BH⁵⁺ at a bond length of 0.15: bounding the electron's mean position along the axis from both sides by a moment bootstrap

An electron moves around two fixed nuclei on the z axis: A, of charge 5, at z = −0.075, and B, of charge 1, at z = 0.075. The boron nucleus is A, not B. The electron's distances are a from A and b from B. E is the ground-state energy. In atomic units, without the constant Coulomb energy between A and B,
  H = −∇²/2 + V, with V = −5/a − 1/b.
Take it as known from a trial state that E ≤ −16.826. The trial state's other means are not bounds, however. The task is to bound the electron's mean position along the axis in the exact state, without a basis set.

The configurations are |a − b| ≤ 0.15 ≤ a + b. Let c = (a² + b² − 0.0225)/(2ab), the cosine of the angle between the directions to A and B. The lowest state is unique and has no nodes, so it is a function of a and b. With Δ = ∇²,
  |∇a|² = 1, |∇b|² = 1, ∇a·∇b = c, Δa = 2/a, Δb = 2/b.
The quantity to bound is the mean of O = 10a²/3 − 10b²/3. In the trial state, which comes from a large variational calculation, this mean is about −0.055 (computed).

Let ψ be the lowest state, ⟨X⟩ the mean of X with weight |ψ|², and g = ∇ ln ψ. For any function f, ⟨f(H − E)⟩ = 0, which after integrating by parts reads
  ⟨f|g|²/2 + f(V − E) − Δf/4⟩ = 0.
For any vector field Y, integrating by parts gives
  ⟨Y·g + div Y/2⟩ = 0,
where div(h∇v) = ∇h·∇v + hΔv. Here Y and ∇f must stay bounded near the charges, have no jumps, and grow at most like a power, so that no boundary term is left. The bootstrap keeps a few of these identities, forgets that they come from a wave function, and allows any probability distribution of the configuration and of g that satisfies them. The bound is the most extreme mean of any allowed distribution. An identity that this distribution already satisfies can't improve it alone. One that it violates may not either, if other distributions tie with it. To prove a bound, add the identities with multipliers, so that f and Y become sums. Completing the square in g gives
  ⟨f(V − E) − Δf/4 + div Y/2 − |Y|²/(2f)⟩ ≤ 0, provided that f ≥ 0.
As f ≥ 0, this stays true with E raised to −16.826. Call the function in these brackets U. Then if O + U ≥ C everywhere, ⟨O⟩ ≥ C, and if O − U ≤ C everywhere, ⟨O⟩ ≤ C. “Proved” means that this was verified rigorously for all configurations by Bernstein subdivision. Proved bounds are rounded outwards. Limits are for ε → 0⁺, and a vanishing probability can still add to a mean that is large there. The distributions are rounded, so they meet even the kept identities only to within about 3% of their terms.

Each round scans a list of 27 simple identities (26 for the upper bound) for single additions, taking each f with its matching Y. It also looks for groups, by adding all the identities up to some degree and, if they gain, dropping the least useful in turn. It sets aside additions that gain too little, are numerically doubtful, or would bring more than 6 new identities or 14 in all. Of the rest it keeps the one with the largest estimate of ln(old gap/new gap)/(n + 1), even if another has a better bound. Here n is the number of identities added, and the gap is to the trial state's mean of O. Any other additions shown are picked afterwards, and only if their bounds are worse and don't nearly tie. The tests on the distributions also come afterwards, and play no part in the choice.

First the lower bound. Start with (1), (2) and (3):
  (1) f = 1: ⟨|g|²⟩/2 − 5⟨1/a⟩ − ⟨1/b⟩ − E = 0.
  (2) Y = ∇a: ⟨∇a·g⟩ + ⟨1/a⟩ = 0.
  (3) Y = ∇b: ⟨∇b·g⟩ + ⟨1/b⟩ = 0.
No bound is found with these alone, so the search first adds (4), (5) and (6):
  (4) f = b²: ⟨b²|g|²⟩/2 − 3/2 − 5⟨b²/a⟩ − ⟨b⟩ − E⟨b²⟩ = 0.
  (5) Y = b²∇a: ⟨b²∇a·g⟩ + ⟨b²/a⟩ + ⟨bc⟩ = 0.
  (6) Y = b²∇b: ⟨b²∇b·g⟩ + 2⟨b⟩ = 0.
With f = 0.09 + 0.07b² and Y = (0.43 + 1.3b²)∇a + (0.09 − b²)∇b, ⟨O⟩ ≥ −0.165 is proved.
The allowed distribution with the smallest ⟨O⟩ is about this one (computed), which no wave function has:
  probability 0.86 at a = 0.168, b = 0.231 (on the side of A), with g = −5.33∇a − 0.39∇b
  probability 0.14 at a = 0.6, b = 0.75 (on the axis, on the side of A), with g = −8.98∇a + 3.65∇b
  probability 0.58ε at a = 0.15 + ε, b = ε (at B), with g = −4.78∇a − ∇b

Round 1. Some of the candidate identities, tested on this distribution with E = −16.826:
  (7) f = b: ⟨b|g|²⟩/2 − ⟨1/b⟩/2 − 1 − 5⟨b/a⟩ − E⟨b⟩ = 0.
    Here the left side is 4.64 − 2.24 − 1.00 − 6.79 + 5.11 ≈ −0.28.
  (8) Y = b∇a: ⟨b∇a·g⟩ + ⟨b/a⟩ + ⟨c⟩/2 = 0.
    Here the left side is −1.68 + 1.36 + 0.40 ≈ 0.08.
  (9) Y = b∇b: ⟨b∇b·g⟩ + 3/2 = 0.
    Here the left side is −1.44 + 1.50 ≈ 0.06.
  (10) f = a: ⟨a|g|²⟩/2 − ⟨1/a⟩/2 − 5 − ⟨a/b⟩ − E⟨a⟩ = 0.
    Here the left side is 3.49 − 2.68 − 5.00 − 0.82 + 3.84 ≈ −1.17.
  (11) Y = a∇a: ⟨a∇a·g⟩ + 3/2 = 0.
    Here the left side is −1.26 + 1.50 ≈ 0.24.
  (12) Y = a∇b: ⟨a∇b·g⟩ + ⟨a/b⟩ + ⟨c⟩/2 = 0.
    Here the left side is −1.09 + 0.82 + 0.40 ≈ 0.13.
Adding identities to those kept so far would give (computed):
  (7), (8) and (9): ⟨O⟩ ≥ −0.148
  (12): ⟨O⟩ ≥ −0.127
  (10) and (11): ⟨O⟩ ≥ −0.099
Keep (10) and (11). Leaving one of them out would give, for example (computed):
  (10) alone: ⟨O⟩ ≥ −0.118
  (11) alone: ⟨O⟩ ≥ −0.134
With f = 0.0822 − 0.183a + 0.344b² and Y = (0.32 − 0.6a + 1.7b²)∇a + (0.055 − 0.04b²)∇b, ⟨O⟩ ≥ −0.1 is proved.
The allowed distribution with the smallest ⟨O⟩ is about this one (computed), which no wave function has:
  probability 0.404 at a = 0.255, b = 0.251 (on the side of B), with g = −4.79∇a − 0.92∇b
  probability 0.34 at a = 0.174, b = 0.167 (on the side of B), with g = −4.39∇a − 0.9∇b
  probability 0.23 at a = 0.42, b = 0.57 (on the axis, on the side of A), with g = −5.3∇a − 0.36∇b
  probability 0.026 at a = 0.42, b = 0.27 (on the axis, on the side of B), with g = −6.31∇a − 1.7∇b
  probability 1.3ε at a = ε, b = 0.15 + ε (at A), with g = −3.98∇a − 0.6∇b
  probability 0.57ε at a = 0.15 + ε, b = ε (at B), with g = −4.2∇a − ∇b

Round 2. Some of the candidate identities, tested on this distribution with E = −16.826:
  (8) as above.
    Here the left side is −1.64 + 1.25 + 0.40 ≈ 0.01.
  (13) f = ab: ⟨ab|g|²⟩/2 − ⟨a/b⟩/2 − ⟨b/a⟩/2 − ⟨a⟩ − 5⟨b⟩ − ⟨c⟩/2 − E⟨ab⟩ = 0.
    Here the left side is 1.50 − 0.53 − 0.62 − 0.27 − 1.48 − 0.40 + 1.58 ≈ −0.22.
  (14) Y = ab∇a: ⟨ab∇a·g⟩ + 3⟨b⟩/2 + ⟨ac⟩/2 = 0.
    Here the left side is −0.528 + 0.444 + 0.114 ≈ 0.030.
  (15) Y = a²∇a: ⟨a²∇a·g⟩ + 2⟨a⟩ = 0.
    Here the left side is −0.463 + 0.539 ≈ 0.076.
  (16) Y = ab∇b: ⟨ab∇b·g⟩ + 3⟨a⟩/2 + ⟨bc⟩/2 = 0.
    Here the left side is −0.497 + 0.405 + 0.128 ≈ 0.036.
Adding identities to those kept so far would give (computed):
  (8): no gain (meaning under about 1% of what is left to gain)
  (15): ⟨O⟩ ≥ −0.087
  (13), (14) and (16): ⟨O⟩ ≥ −0.069
Keep (13), (14) and (16). Leaving one of them out would give, for example (computed):
  (13) and (14) alone: ⟨O⟩ ≥ −0.071
  (13) and (16) alone: ⟨O⟩ ≥ −0.075
With f = 0.14966 − 0.01a − 0.54ab + 0.597b² and Y = (0.7317 + 0.1a − 2ab + 1.9b²)∇a + (0.113 − 0.2ab + 0.5b²)∇b, ⟨O⟩ ≥ −0.0699 is proved.
The allowed distribution with the smallest ⟨O⟩ is about this one (computed), which no wave function has:
  probability 0.379 at a = 0.41, b = 0.42 (on the side of A), with g = −4.84∇a − 1.1∇b
  probability 0.38 at a = 0.14, b = 0.15 (on the side of A), with g = −4.96∇a − 0.8∇b
  probability 0.11 at a = 0.072, b = 0.222 (on the axis, on the side of A), with g = −4.72∇a − 0.79∇b
  probability 0.098 at a = 0.41, b = 0.56 (on the axis, on the side of A), with g = −4.36∇a − 1.1∇b
  probability 0.033 at a = 0.21, b = 0.06 (on the axis, on the side of B), with g = −5.14∇a − 0.79∇b

Round 3. Some of the candidate identities, tested on this distribution with E = −16.826:
  (9) as above.
    Here the left side is −1.52 + 1.50 ≈ −0.02.
  (8) as above.
    Here the left side is −1.68 + 1.28 + 0.39 ≈ −0.01.
  (17) f = a²: ⟨a²|g|²⟩/2 − 3/2 − ⟨a²/b⟩ − 5⟨a⟩ − E⟨a²⟩ = 0.
    Here the left side is 1.49 − 1.50 − 0.26 − 1.32 + 1.51 ≈ −0.08.
  (15) as above.
    Here the left side is −0.515 + 0.527 ≈ 0.012.
  (18) Y = a²∇b: ⟨a²∇b·g⟩ + ⟨a²/b⟩ + ⟨ac⟩ = 0.
    Here the left side is −0.483 + 0.258 + 0.225 ≈ 0.000.
  (19) f = b³: ⟨b³|g|²⟩/2 − 3⟨b⟩ − 5⟨b³/a⟩ − ⟨b²⟩ − E⟨b³⟩ = 0.
    Here the left side is 0.779 − 0.892 − 0.682 − 0.112 + 0.804 ≈ −0.103.
  (20) Y = b³∇a: ⟨b³∇a·g⟩ + ⟨b³/a⟩ + 3⟨b²c⟩/2 = 0.
    Here the left side is −0.272 + 0.136 + 0.154 ≈ 0.018.
Adding identities to those kept so far would give (computed):
  (9): no gain
  (8): ⟨O⟩ ≥ −0.0692
  (15), (17) and (18): ⟨O⟩ ≥ −0.0676
  (17), (19) and (20): ⟨O⟩ ≥ −0.0658
Keep (17), (19) and (20). Leaving one of them out would give, for example (computed):
  (19) and (20) alone: no gain
  (17) and (19) alone: ⟨O⟩ ≥ −0.0682
With f = 0.12943 + 0.023a − 0.09a² − 0.5ab + 0.449b² + 0.1724b³ and Y = (0.639 + 0.1a − 2ab + 1.54b² + b³)∇a + (0.099 − ab + 0.75b²)∇b, ⟨O⟩ ≥ −0.0662 is proved.

Now the upper bound. Start with (1), (2) and (3).
No bound is found with these alone, so the search first adds (10).
With f = 0.02 + 0.06a and Y = 0.14∇a + 0.05∇b, ⟨O⟩ ≤ 0.26 is proved.
The allowed distribution with the largest ⟨O⟩ is about this one (computed), which no wave function has:
  probability 0.86 at a = 0.344, b = 0.194 (on the axis, on the side of B), with g = −3.44∇a − 1.23∇b
  probability 0.14 at a = 0.052, b = 0.202 (on the axis, on the side of A), with g = −6.06∇a − 2.16∇b
  probability 0.035ε at a = 1/ε + 0.15, b = 1/ε (far away, on the axis, on the side of B), with g = 0

Round 1. Some of the candidate identities, tested on this distribution with E = −16.826:
  (8) as above.
    Here the left side is −1.01 + 1.03 + 0.50 ≈ 0.52.
  (4) as above.
    Here the left side tends to +∞.
  (5) as above.
    Here the left side is −0.198 + 0.239 + 0.230 ≈ 0.271.
  (6) as above.
    Here the left side is −0.198 + 0.460 ≈ 0.262.
  (12) as above.
    Here the left side is −1.44 + 1.56 + 0.50 ≈ 0.62.
Adding identities to those kept so far would give (computed):
  (8): ⟨O⟩ ≤ 0.10
  (4), (5) and (6): ⟨O⟩ ≤ 0.25
  (12): ⟨O⟩ ≤ 0.12
Keep (8). With f = 0.07 + 0.121a and Y = (0.37 + 0.5b)∇a + 0.11∇b, ⟨O⟩ ≤ 0.11 is proved.
The allowed distribution with the largest ⟨O⟩ is about this one (computed), which no wave function has:
  probability 0.7 at a = 0.137, b = 0.225 (on the side of A), with g = −5.57∇a − 1.3∇b
  probability 0.3 at a = 0.278, b = 0.128 (on the axis, on the side of B), with g = −4.19∇a − 1.1∇b
  probability 0.12ε at a = 1/ε + 0.15, b = 1/ε (far away, on the axis, on the side of B), with g = −4.13∇a

Round 2. Some of the candidate identities, tested on this distribution with E = −16.826:
  (21) f = a³: ⟨a³|g|²⟩/2 − 3⟨a⟩ − ⟨a³/b⟩ − 5⟨a²⟩ − E⟨a³⟩ = 0.
    Here the left side tends to +∞.
  (22) Y = a³∇b: ⟨a³∇b·g⟩ + ⟨a³/b⟩ + 3⟨a²c⟩/2 = 0.
    Here the left side tends to −∞.
  (11) as above.
    Here the left side is −1.57 + 1.50 ≈ −0.07.
  (23) Y = a³∇a: ⟨a³∇a·g⟩ + 5⟨a²⟩/2 = 0.
    Here the left side tends to −∞.
  (9) as above.
    Here the left side is −1.57 + 1.50 ≈ −0.07.
Adding identities to those kept so far would give (computed):
  (11): no gain
  (21), (22) and (23): ⟨O⟩ ≤ −0.017
  (9): no gain
Keep (21), (22) and (23). Leaving one of them out would give, for example (computed):
  (21) and (22) alone: ⟨O⟩ ≤ −0.007
  (21) and (23) alone: ⟨O⟩ ≤ 0.013
With f = 0.1469 + 0.095a + 0.023a³ and Y = (0.685 + 0.65b − 1.6a³)∇a + (0.166 + 1.6a³)∇b, ⟨O⟩ ≤ −0.015 is proved.
The allowed distribution with the largest ⟨O⟩ is about this one (computed), which no wave function has:
  probability 0.464 at a = 0.174, b = 0.178 (on the side of A), with g = −4.84∇a − 1.1∇b
  probability 0.37 at a = 0.293, b = 0.365 (on the side of A), with g = −5.03∇a − 1.2∇b
  probability 0.097 at a = 0.66, b = 0.57 (on the side of B), with g = −2.75∇a − 2.9∇b
  probability 0.055 at a = 0.207, b = 0.057 (on the axis, on the side of B), with g = −4.24∇a − 1.1∇b
  probability 0.014 at a = 0.01, b = 0.14 (between A and B, on the side of A), with g = −5.25∇a − 1.1∇b

Round 3. Some of the candidate identities, tested on this distribution with E = −16.826:
  (4) as above.
    Here the left side is 1.67 − 1.50 − 1.64 − 0.28 + 1.61 ≈ −0.14.
  (5) as above.
    Here the left side is −0.562 + 0.329 + 0.232 ≈ −0.001.
  (6) as above.
    Here the left side is −0.525 + 0.556 ≈ 0.031.
  (14) as above.
    Here the left side is −0.530 + 0.417 + 0.113 ≈ 0.000.
  (7) as above.
    Here the left side is 4.79 − 2.43 − 1.00 − 6.15 + 4.68 ≈ −0.11.
  (9) as above.
    Here the left side is −1.45 + 1.50 ≈ 0.05.
Adding identities to those kept so far would give (computed):
  (4), (5) and (6): ⟨O⟩ ≤ −0.033
  (14): no gain
  (7) and (9): ⟨O⟩ ≤ −0.025
  (5): no gain
  (9): ⟨O⟩ ≤ −0.019
Keep (4), (5) and (6). Leaving one of them out would give, for example (computed):
  (4) and (6) alone: ⟨O⟩ ≤ −0.020
  (4) and (5) alone: ⟨O⟩ ≤ −0.024
With f = 0.06076 + 0.074a − 0.205b² + 0.195a³ and Y = (0.291 + 0.29b − 0.74b² − 0.2a³)∇a + (0.07 − 0.23b² + 1.3a³)∇b, ⟨O⟩ ≤ −0.032 is proved.
The allowed distribution with the largest ⟨O⟩ is about this one (computed), which no wave function has:
  probability 0.33 at a = 0.187, b = 0.189 (on the side of A), with g = −4.64∇a − ∇b
  probability 0.31 at a = 0.225, b = 0.253 (on the side of A), with g = −4.73∇a − 1.1∇b
  probability 0.18 at a = 0.263, b = 0.413 (on the axis, on the side of A), with g = −5.76∇a − 1.1∇b
  probability 0.12 at a = 0.63, b = 0.54 (on the side of B), with g = −1.89∇a − 3.4∇b
  probability 0.042 at a = 0.184, b = 0.034 (on the axis, on the side of B), with g = −3.96∇a − ∇b
  probability 0.014 at a = 0.01, b = 0.14 (between A and B, on the side of A), with g = −5.52∇a − 1.1∇b
  probability 0.004 at a = 0.69, b = 0.84 (on the axis, on the side of A), with g = 1.7∇a − 10.7∇b

Round 4. Some of the candidate identities, tested on this distribution with E = −16.826:
  (12) as above.
    Here the left side is −1.38 + 1.09 + 0.40 ≈ 0.11.
  (13) as above.
    Here the left side is 1.57 − 0.54 − 0.64 − 0.27 − 1.43 − 0.40 + 1.55 ≈ −0.16.
  (14) as above.
    Here the left side is −0.531 + 0.430 + 0.115 ≈ 0.014.
  (16) as above.
    Here the left side is −0.506 + 0.398 + 0.123 ≈ 0.015.
  (9) as above.
    Here the left side is −1.52 + 1.50 ≈ −0.02.
  (7) as above.
    Here the left side is 4.97 − 2.48 − 1.00 − 6.38 + 4.82 ≈ −0.07.
Adding identities to those kept so far would give (computed):
  (12): ⟨O⟩ ≤ −0.0374
  (13), (14) and (16): ⟨O⟩ ≤ −0.0416
  (9): ⟨O⟩ ≤ −0.0343
  (7) and (9): ⟨O⟩ ≤ −0.0346
  (9) and (12): ⟨O⟩ ≤ −0.0446
Keep (9) and (12). With f = 0.12283 + 0.0755a − 0.3b² + 0.328a³ and Y = (0.611 + 0.295b − 1.5b² + 0.6a³)∇a + (0.1 + 0.23a − 0.27b + 0.1b² + 1.3a³)∇b, ⟨O⟩ ≤ −0.0441 is proved.

Together, −0.0662 ≤ ⟨O⟩ ≤ −0.0441.